The Neumann gap of a polyomino of 18 squares

· · A · B C
D · E F G H
I J K L M ·
N O P · Q R

With ∂ψ/∂n = 0 on the boundary of these 18 unit squares, the continuum −∇² has λ₁ = 0. Bound λ₂. Where is its eigenfunction steepest?

Bounds are rounded outwards (lower ones down, upper ones up). Widths come from the printed bounds.

Let m be the mean of ψ on a square. Over adjacent pairs, Σ(m − m′)² ≤ ∫|∇ψ|², and the variance within the squares is at most ∫|∇ψ|²/π². Adding the variances between and within them gives 1/λ₂ ≤ 1/a + 1/π², where a is the gap of the squares' graph Laplacian.

Dropping CH, EK, GM, NO and OP leaves a tree. Join every pair of squares by its path. By Cauchy–Schwarz, 18/a is at most the largest total length of the paths through one link.

link | smaller side | sizes | each side's summed distances to it | total length
KL | DIJKNOP | 7, 11 | 12, 24 | 7×11 + 11×12 + 7×24 = 377
FL | ABCEFGH | 7, 11 | 11, 25 | 7×11 + 11×11 + 7×25 = 373
JK | DIJNO | 5, 13 | 6, 36 | 5×13 + 13×6 + 5×36 = 323
FG | BCGH | 4, 14 | 4, 39 | 4×14 + 14×4 + 4×39 = 268
IJ | DIN | 3, 15 | 2, 50 | 3×15 + 15×2 + 3×50 = 225
LM | MQR | 3, 15 | 3, 37 | 3×15 + 15×3 + 3×37 = 201
BG | BC | 2, 16 | 1, 54 | 2×16 + 16×1 + 2×54 = 156
MQ | QR | 2, 16 | 1, 52 | 2×16 + 16×1 + 2×52 = 152
EF | AE | 2, 16 | 1, 44 | 2×16 + 16×1 + 2×44 = 136
BC | C | 1, 17 | 0, 70 | 17 + 70 = 87
QR | R | 1, 17 | 0, 68 | 17 + 68 = 85
DI | D | 1, 17 | 0, 66 | 17 + 66 = 83
IN | N | 1, 17 | 0, 66 | 17 + 66 = 83
AE | A | 1, 17 | 0, 60 | 17 + 60 = 77
GH | H | 1, 17 | 0, 56 | 17 + 56 = 73
JO | O | 1, 17 | 0, 54 | 17 + 54 = 71
KP | P | 1, 17 | 0, 46 | 17 + 46 = 63

So a ≥ 18/377 and λ₂ ≥ 0.0475. The full Laplacian has the diagonal (1, 2, 2, 1, 3, 3, 4, 2, 3, 3, 4, 3, 3, 2, 3, 2, 2, 1). With 0.136 taken off it, the pivots are 0.864, 1.86, 1.33, 0.864, 1.71, 2.28, 2.67, 0.373, 1.71, 2.28, 2.61, 1.48, −0.105, 1.40, 2.75, 4.45, 1.17, 0.011. Only M's is negative, so a > 0.136 and λ₂ ≥ 0.134. From above, try a bilinear ψ with these corner values:

  ·   ·  −1  −1 −15 −16 −17
 23  23   0  −2 −11 −15 −16
 22  20   7  −1  −8 −13 −16
 20  18  12   4 −10 −14 −15
 20  18  13  11 −14 −14 −15

Summed from A to R, ∫|∇ψ|² = (10 + 84 + 12 + 34 + 282 + 412 + 160 + 34 + 48 + 604 + 534 + 724 + 136 + 24 + 184 + 282 + 64 + 6)/6 = 1817/3, ∫ψ² = (40 + 7350 + 9222 + 17440 + 168 + 1294 + 5050 + 8116 + 14424 + 7600 + 1356 + 856 + 4624 + 13008 + 8464 + 3732 + 6112 + 7572)/36 = 29107/9 and ∫ψ = 1. Without its mean, ψ gives λ₂ ≤ 0.188. On triangles of diameter h, Crouzeix–Raviart elements with Liu's correction, and conforming linear ones, give these lower and upper bounds:

h | edges | lower | upper | width/upper | time
1 | 122 | 0.149 | 0.191 | 22% | 9 ms
1/2 | 460 | 0.160 | 0.177 | 9.6% | 20 ms
1/4 | 1784 | 0.1647 | 0.1711 | 3.7% | 40 ms
1/8 | 7024 | 0.1665 | 0.1691 | 1.5% | 0.2 s (also bounding λ₃ to λ₆)

As the last mesh also gives λ₃ ≥ 0.403, the level is simple. An accurate trial state spends these percentages of its kinetic energy in each square, uncertified:

 ·  · <1  ·  2 <1
 1  ·  7 11  6  1
 2 13 19 19  5  ·
 1  4  6  ·  2  1

J, K and L take 51% of it, on 17% of the area.